Lehmann's bounds on two ¹Σ⁺ and two ³Σ⁺ levels of BeHe⁴⁺ at R = 0.8 bohr

Two electrons move in the continuum around fixed nuclei: Be and He are a distance R apart, where R = 0.8. In atomic units Ĥ = h₁ + h₂ + 1/r₁₂, with h = −∇²/2 − 4/r_Be − 2/r_He. Energies omit the nuclear repulsion, 8/0.8 = 10. The point group is C∞v, of whose rotations about the z axis only multiples of 45° are used to sort the states. In each of the sectors ¹Σ⁺ (totally symmetric) and ³Σ⁺, the levels are E₀ ≤ E₁ ≤ …, with each multiplet counted once. Enclose the lowest few together.

Energy bounds are rounded outwards (lower ones and ρ down, upper ones up), and certified gaps are rounded up. Heights above E₀ and their percentages come from the printed bounds.

The states of h below −0.89 are counted by the eigenvalues above 1 of its Birman–Schwinger kernel. Expanding that in 1300 Sturmians, with a bound on the rest, shows that eigenvalue number 31 is at most 0.928, so there are only 30: 10×σ + 6×π + 3×δ + φ. Gaussian orbitals |i⟩ approximate those, and 7×σ + 4×π + δ more allow for correlation. Bounds on their residuals prove h ≥ Σ eᵢ|i⟩⟨i| − 0.89(1 − P), where P projects on all 47. These are the main ones used below, with their radius about the centre of charge, their mean inverse distance from each kind of centre (which shows where they sit) and their e:

orbital | √⟨r²⟩ | ⟨1/r_Be⟩ | ⟨1/r_He⟩ | e
1σ | 0.484 | 3.92 | 1.39 | −10.601
2σ | 0.826 | 1.50 | 2.39 | −5.542
3σ | 1.45 | 1.12 | 0.72 | −3.304
4σ | 2.1 | 0.65 | 0.81 | −2.201
5σ | 1.7 | 0.78 | 0.82 | −2.168
6σ | 2.9 | 0.54 | 0.41 | −1.614

Without repulsion a configuration has its bare energy, the sum of its e. A state with an electron outside P is only known to lie above −10.601 − 0.89 = −11.491, a ceiling on every bound from these orbitals. Bazley's projection restores part of the repulsion: by Cauchy–Schwarz, 1/r₁₂ is at least the operator that is (Q r₁₂ Q)⁻¹ on a set Q of configurations and 0 elsewhere, so that replacement lowers every level.

Alone in Q, a configuration is lifted by 1/⟨r₁₂⟩, which is less than its true ⟨1/r₁₂⟩, while the others stay at their bare energies. The lowest few are:

sector | configuration | bare | ⟨r₁₂⟩ | bare + 1/⟨r₁₂⟩ | ⟨1/r₁₂⟩
¹Σ⁺ | (1σ)² | −10.601 − 10.601 = −21.202 | 0.5564 | −19.40 | 2.45
¹Σ⁺ | 1σ 2σ | −10.601 − 5.542 = −16.143 | 0.8890 | −15.02 | 1.55
¹Σ⁺ | 1σ 3σ | −10.601 − 3.304 = −13.905 | 1.328 | −13.15 | 1.05
¹Σ⁺ | 1σ 4σ | −10.601 − 2.201 = −12.802 | 2.051 | −12.31 | 0.645
¹Σ⁺ | 1σ 5σ | −10.601 − 2.168 = −12.769 | 1.651 | −12.16 | 0.780
³Σ⁺ | 1σ 2σ | −10.601 − 5.542 = −16.143 | 1.027 | −15.17 | 1.12
³Σ⁺ | 1σ 3σ | −10.601 − 3.304 = −13.905 | 1.360 | −13.17 | 0.868
³Σ⁺ | 1σ 4σ | −10.601 − 2.201 = −12.802 | 2.058 | −12.32 | 0.587
³Σ⁺ | 1σ 5σ | −10.601 − 2.168 = −12.769 | 1.662 | −12.17 | 0.733
³Σ⁺ | 1σ 6σ | −10.601 − 1.614 = −12.215 | 2.731 | −11.85 | 0.465

That projection supplies a ρ ≤ Eₙ. Take the lowest n Ritz functions ψ of K correlated Gaussians, with upper bounds λ and residuals r = (Ĥ − λ)ψ. If their matrix of (Ĥ − x)(Ĥ − ρ) has k negative eigenvalues, then at least k levels lie between x and ρ, so Eₙ₋ₖ > x. That is Lehmann's bound. Even with half its kinetic energy, h is certified to stay above −19.1. So with T the electrons' kinetic energy and any s > 0, Ĥ + c ≥ (T + s)/2 for c = 38.2 + s/2. Dividing the product by Ĥ + c gives a weighted bound, in which (ρ + c)μ takes the place of ‖r‖² when x is near λ, for a certified μ ≥ 2⟨r|(T + s)⁻¹|r⟩. For comparison, "one by one" estimates the gap from applying that to single functions from the top down, each taking as its ρ the better of the result for the level above and Bazley's bound on it.

¹Σ⁺ has 17·18/2 (σ⊗σ) + 10·11/2 (π⊗π) + 4·5/2 (δ⊗δ) + 1·2/2 (φ⊗φ) = 219 configurations. With Q made from the lowest orbitals:

orbitals | size of Q | E₀ ≥ | E₁ ≥ | E₂ ≥
1 | 1 | −19.405 | −16.143 | −13.905
2 | 3 | −19.356 | −14.963 | −13.905
4 | 4 | −19.348 | −14.962 | −13.905
5 | 7 | −19.310 | −14.958 | −13.114
7 | 16 | −19.300 | −14.919 | −13.110
13 | 22 | −19.296 | −14.916 | −13.108
17 | 52 | −19.283 | −14.904 | −13.080
30 | 83 | −19.277 | −14.902 | −13.071
39 | 138 | −19.222 | −14.845 | −13.030
47 | 219 | −19.030 | −14.741 | −12.976

Take n = 2, ρ = −12.976, s = 10 and c = 43.2. In brackets is each Ritz value's gap to its weighted lower bound, with both rounded outwards:

K | λ₀ | λ₁ | seconds
8 | −18.780 (1.263) | −14.485 (5.007) | 0.4
16 | −18.876 (0.309) | −14.633 (1.451) | 0.9
32 | −18.898 (0.047) | −14.667 (0.271) | 2.0
64 | −18.9017 (0.0062) | −14.674 (0.032) | 4.8
128 | −18.90221 (0.00046) | −14.6750 (0.0027) | 13
256 | −18.902243 (0.000058) | −14.67508 (0.00031) | 43

At K = 256, the certified gaps compare with the estimates from the matrix's diagonal alone:

level | ‖r‖²/(ρ − λ) | unweighted gap | μ(ρ + c)/(ρ − λ) | weighted gap | one by one
E₀ | 1.25/5.926243 ≈ 0.21 | 0.22 | 1.12×10⁻⁵·30.224/5.926243 ≈ 5.7×10⁻⁵ | 0.000058 | 7.6×10⁻⁵
E₁ | 1.32/1.69908 ≈ 0.78 | 0.78 | 1.70×10⁻⁵·30.224/1.69908 ≈ 0.00030 | 0.00031 | 0.00030

level | leading configurations (uncertified) | best enclosure | height above E₀
E₀ | (1σ)² 98% | [−18.902301, −18.902243] | —
E₁ | 1σ 2σ 96% | [−14.67539, −14.67508] | [4.226853, 4.227221] (±0.0044%)

³Σ⁺ has 17·16/2 (σ⊗σ) + 10·9/2 (π⊗π) + 4·3/2 (δ⊗δ) = 187 configurations. With Q made from the lowest orbitals:

orbitals | size of Q | E₀ ≥ | E₁ ≥ | E₂ ≥
2 | 1 | −15.169 | −13.905 | −12.802
5 | 3 | −15.158 | −13.165 | −12.802
7 | 10 | −15.138 | −13.161 | −12.306
13 | 13 | −15.137 | −13.159 | −12.305
17 | 39 | −15.128 | −13.138 | −12.290
30 | 63 | −15.127 | −13.132 | −12.290
39 | 112 | −15.100 | −13.106 | −12.271
47 | 187 | −15.058 | −13.085 | −12.255

Take n = 2, ρ = −12.255, s = 10 and c = 43.2. In brackets is each Ritz value's gap to its weighted lower bound, with both rounded outwards:

K | λ₀ | λ₁ | seconds
8 | −14.856 (4.839) | −12.953 (5.165) | 0.3
16 | −15.003 (0.930) | −13.047 (1.967) | 0.8
32 | −15.039 (0.169) | −13.072 (0.386) | 2.2
64 | −15.045 (0.020) | −13.0768 (0.0406) | 5.1
128 | −15.0457 (0.0014) | −13.0772 (0.0043) | 13
256 | −15.04575 (0.00020) | −13.07726 (0.00048) | 41

At K = 256, the certified gaps compare with the estimates from the matrix's diagonal alone:

level | ‖r‖²/(ρ − λ) | unweighted gap | μ(ρ + c)/(ρ − λ) | weighted gap | one by one
E₀ | 1.09/2.79075 ≈ 0.39 | 0.40 | 1.68×10⁻⁵·30.945/2.79075 ≈ 0.00019 | 0.00020 | 0.00026
E₁ | 1.52/0.82226 ≈ 1.8 | 1.9 | 1.25×10⁻⁵·30.945/0.82226 ≈ 0.00047 | 0.00048 | 0.00047

level | leading configurations (uncertified) | best enclosure | height above E₀
E₀ | 1σ 2σ 99% | [−15.04595, −15.04575] | —
E₁ | 1σ 3σ 97% | [−13.07774, −13.07726] | [1.96801, 1.96869] (±0.017%)